Electron capture from hydrogen (n = 1) into Fe²⁵⁺ (n = 14)

An electron in ℝ³ has H = −½Δ − 26/r_A − 1/r_B in atomic units, with A and B fixed R apart. In ξ = (r_A+r_B)/R and η = (r_B−r_A)/R, the level 14rσ of FeH²⁶⁺ has axial angular momentum m = 0, no node in ξ and 13 nodes in η, and 15tσ has one more in η (the names are those of the united atom). How close do their energies E come for 17 ≤ R ≤ 22?

Bounds are rounded outwards (lower ones down, upper ones up). Percentages and the tables' bounds on the gap come from the printed numbers.

A's n = 14 parabolic state with n₁ = 0, n₂ = 13 has E ≈ −169/98 − 1/R − 21/(2R²) − 3087/(26R³), and B's n = 1 state with n₂ = 0 has E ≈ −1/2 − 26/R. To order 1/R these uncertified curves meet at 25/(60/49) = 20.4, and with all their terms at 19.7. Their combinations have 13 + 0 = 13 or 14 nodes in η.

With E = −2p²/R², 2r_Ar_B(H−E) is the sum of X = −∂(ξ²−1)∂ + p²(ξ²−1) − 27Rξ on ξ > 1 and Y = −∂(1−η²)∂ + p²(1−η²) − 25Rη on |η| < 1. Both levels use X's lowest eigenvalue α, with Y's 14th or 15th β. Those never coincide, so 14rσ and 15tσ can't cross. As α + β grows with p and vanishes at a level, the level is above a trial energy exactly when α + β > 0 there. On Laguerre and Legendre series, X and Y are diagonal plus a sum of squares. Dropping the squares beyond a cut gives exact floors under α and β, and zeroing the coefficients beyond it gives ceilings.
At R = 19.6 and p = 18.8, 14rσ has α ≤ −508 and β ≤ 507, so α + β ≤ −1, and 15tσ has α ≥ −508.2 and β ≥ 508.8, so α + β ≥ 0.6. In Y, 353.4(1−η²) − 490.0η crests at η = −0.69 with the value 523.3, 16.7 above 14rσ's β ≈ 506.6, so the electron has to tunnel from B to A.

At 19.6, cuts at N Laguerre and L Legendre terms give:
N | L | 14rσ | 15tσ | apart by at least | time
3 | 26 | [−3.93, −1.82] | [−3.18, −1.63] | overlap | 20 ms
3 | 29 | [−2.44, −1.83] | [−2.26, −1.75] | overlap | 20 ms
4 | 32 | [−1.887, −1.846] | [−1.838, −1.817] | 0.008 | 20 ms
4 | 35 | [−1.8565, −1.8535] | [−1.8310, −1.8283] | 0.0225 | 20 ms
4 | 38 | [−1.8546, −1.8540] | [−1.8297, −1.8287] | 0.0243 | 20 ms
5 | 38 | [−1.8542, −1.8541] | [−1.8289, −1.8288] | 0.0252 | 20 ms

From 17 to 22 the two trade places. The last column has each one's probability (uncertified) of being on B's side of the crest in Y's potential.
R | 14rσ | 15tσ | gap ≤ | on B
17 | [−2.05, −2.04] | [−1.88, −1.87] | 0.18 | 0.85, 0.12
18.5 | [−1.926, −1.925] | [−1.856, −1.855] | 0.071 | 0.84, 0.14
19.2 | [−1.876, −1.875] | [−1.842, −1.841] | 0.035 | 0.68, 0.29
19.6 | [−1.85412, −1.85411] | [−1.82882, −1.82881] | 0.0254 | 0.34, 0.63
20 | [−1.843, −1.842] | [−1.809, −1.808] | 0.035 | 0.08, 0.88
21 | [−1.827, −1.826] | [−1.748, −1.747] | 0.080 | 0.01, 0.96
22 | [−1.82, −1.81] | [−1.69, −1.68] | 0.14 | <0.01, 0.97

A table says nothing between its rows, but the product RE falls as R grows, by the virial theorem. So on a stretch [x, y] the gap is at least (y × 15tσ's floor at y − x × 14rσ's ceiling at x)/y. For instance,
on [20.8, 22], (20.8×1.82 − 22×1.69)/22 ≥ 0.0307;
on [20.22, 20.8], (20.22×1.837 − 20.8×1.76)/20.8 ≥ 0.0257;
on [19.92, 20.22], (19.92×1.843 − 20.22×1.795)/20.22 ≥ 0.0206;
on [19.73, 19.92], (19.73×1.849 − 19.92×1.813)/19.92 ≥ 0.0183;
on [19.58, 19.73], (19.58×1.854 − 19.73×1.823)/19.73 ≥ 0.0169;
on [19.43, 19.58], (19.43×1.862 − 19.58×1.83)/19.58 ≥ 0.0177;
on [17.8, 18.81], (17.8×1.98 − 18.81×1.85)/18.81 ≥ 0.0236;
on [17, 17.8], (17×2.046 − 17.8×1.867)/17.8 ≥ 0.0870.
10 stretches prove a gap of at least 0.0150, 20 stretches (0.5 s) prove 0.0230, and 45 stretches (1.2 s) prove 0.0249. So the least gap is in [0.0249, 0.0254], which fixes it to 2.0%; its top end is 5.1% of hydrogen's n = 1 binding energy.

The slopes of the two series differ by 25/R² − 21/R³ − 356/R⁴ = 0.0599 at R = 19.6. With that, Landau–Zener theory (no bound) gives even odds of capture in one passage at the radial speed π(0.0254)²/(2 ln 2 × 0.0599) = 0.024.